How low can the lattice energy of rigid-ion Na₃SeF be, over all crystal structures?

Ions are modelled as classical hard spheres with central point charges: Na⁺ of radius 1 Å, Se²⁻ of radius 2 Å and F⁻ of radius 1.35 Å. Two ions that don't overlap have the energy Z_i Z_j/r, with r in Å, so the unit is e²/(4πε₀ Å), about 14.4 eV. The radii only define a model, which needn't reproduce a real compound. Bound E₀, the infimum of the Ewald energy per formula unit over all periodic arrangements with the composition Na₃SeF, at any density and with any cell.

Bounds are rounded outwards (lower ones down, upper ones up), and the separate crystals' energies up. Gaps come from the printed bounds, as does the final percentage saved, which is rounded up.

Onsager spreads each charge over its ion's surface. By Newton's theorem no pair energy changes, and the total with the self-energies Z²/(2R) is a nonnegative field energy. So E₀ ≥ −(3/1 + 4/2 + 1/1.35)/2 ≈ −(3 + 2 + 0.7407)/2 ≥ −2.871. Shells of like sign may overlap, since that only lowers their repulsion. So the cations' shells can grow by δ if the anions' shrink by δ. The best δ solves 3/(1 + δ)² = 4/(2 − δ)² + 1/(1.35 − δ)², and δ = 0.22 gives E₀ ≥ −(3/1.22 + 4/1.78 + 1/1.13)/2 ≈ −(2.459 + 2.2472 + 0.885)/2 ≥ −2.796.

The contact distances are Na–Na 2, Na–Se 3, Na–F 2.35, Se–Se 4, Se–F 3.35, F–F 2.7, and the radius ratios are 0.50 and 0.74. Each structure type (or its antitype) below has its free parameters tuned within a range and is shrunk until ions touch. Only the nearest shells are listed.
type | Se around Na | F around Na | touching, to 0.5% | volume (Å³) | E, at most
BaNiO₃ (c/a = 0.88) | 2 at 3.09, 2 at 3.16 | 2 at 2.35, 2 at 4.49 | Na–F, F–F | 89.0 | −2.3827
tilted perovskite (c/a = 2.3) | 1 at 3.00, 2 at 3.24 | 2 at 2.35, 2 at 4.89 | Na–Se, Na–F | 100 | −2.3677
cubic perovskite | 4 at 3.32, 8 at 5.76 | 2 at 2.35, 8 at 5.25 | Na–F | 104 | −2.3229
ilmenite (c/a = 2.63) | 2 at 3.00, 1 at 4.05 | 2 at 2.35–2.37, 1 at 4.73 | Na–Se, Na–F | 113 | −2.2665
The first is P6₃/mmc with a = 6.168 and c/a = 0.876, Se at (1/3, 2/3, 3/4), F at (0, 0, 0), Na at (0.18, 0.36, 1/4). Separate crystals, Na₂Se (fluorite type, −1.67959) + NaF (CsCl type, −0.75007), give −2.4296, which is lower.
The BaNiO₃ type lies 0.4133 above the better smearing bound. No shells overlap in it, so all of that is field energy.

More generally, replace each pair energy by a smooth h_ij(r) that is no larger beyond contact. If the matrix of Fourier transforms ĥ_ij(k) is positive semidefinite, the sum of h over all pairs and self-pairs is a sum of squares over k, so E₀ ≥ −[3h_NaNa(0) + h_SeSe(0) + h_FF(0)]/2. A semidefinite program takes h_ij as a Gaussian-smoothed pair energy plus a polynomial in r² times a Gaussian, and interval arithmetic verifies it. Its dual is the relaxed optimum, a set of neighbour shells (uncertified, and counted only above 0.02 neighbours) that no crystal need have. Gaps are relative to the best lattice energy found.
method | Se touching Na | F touching Na | h_NaNa(0), h_SeSe(0), h_FF(0) | lower bound | gap | seconds (per Gaussian width)
ionic radii | – | – | 1.000, 2.000, 0.741 | −2.871 | 18% | –
shifted radii | – | – | 0.820, 2.247, 0.885 | −2.796 | 15% | –
degree 3 | 3.71 | 3.55 | 0.726, 2.104, 0.887 | −2.585 | 6.4% | 1.5
degree 7 | 3.52 | 2.64 | 0.7323, 2.0266, 0.7952 | −2.5094 | 3.3% | 2.5
degree 15 | 3.52 | 2.6 | 0.7292, 2.0247, 0.7949 | −2.5036 | 3.0% | 3.0
degree 23 | 3.52 | 2.6 | 0.7292, 2.0246, 0.7946 | −2.5034 | 3.0% | 5.1
So −2.5034 ≤ E₀ ≤ −2.4296.

nearest shells | relaxed optimum | BaNiO₃ type
Na around Na | 9.64 at 3.19, 14 at 4.86 | 2 at 2.84, 6 at 3.32–3.33
Se around Na | 3.52 at 3.00, 9.18 at 5.44 | 2 at 3.09, 2 at 3.16
F around Na | 2.6 at 2.35, 7.35 at 4.69 | 2 at 2.35, 2 at 4.49
Se around Se | 5.59 at 4.55, 6.79 at 6.08 | 6 at 4.47, 2 at 5.40
F around Se | 7.51 at 3.73, 4.31 at 5.30 | 6 at 3.81, 6 at 5.39
F around F | 2.28 at 2.91, 5.31 at 4.53 | 2 at 2.70, 2 at 5.40
Without the hard cores between like charges, the gap grows by less than a hundredth of itself.

So forming Na₃SeF from the separate crystals above can save at most 3.1% of their lattice energy.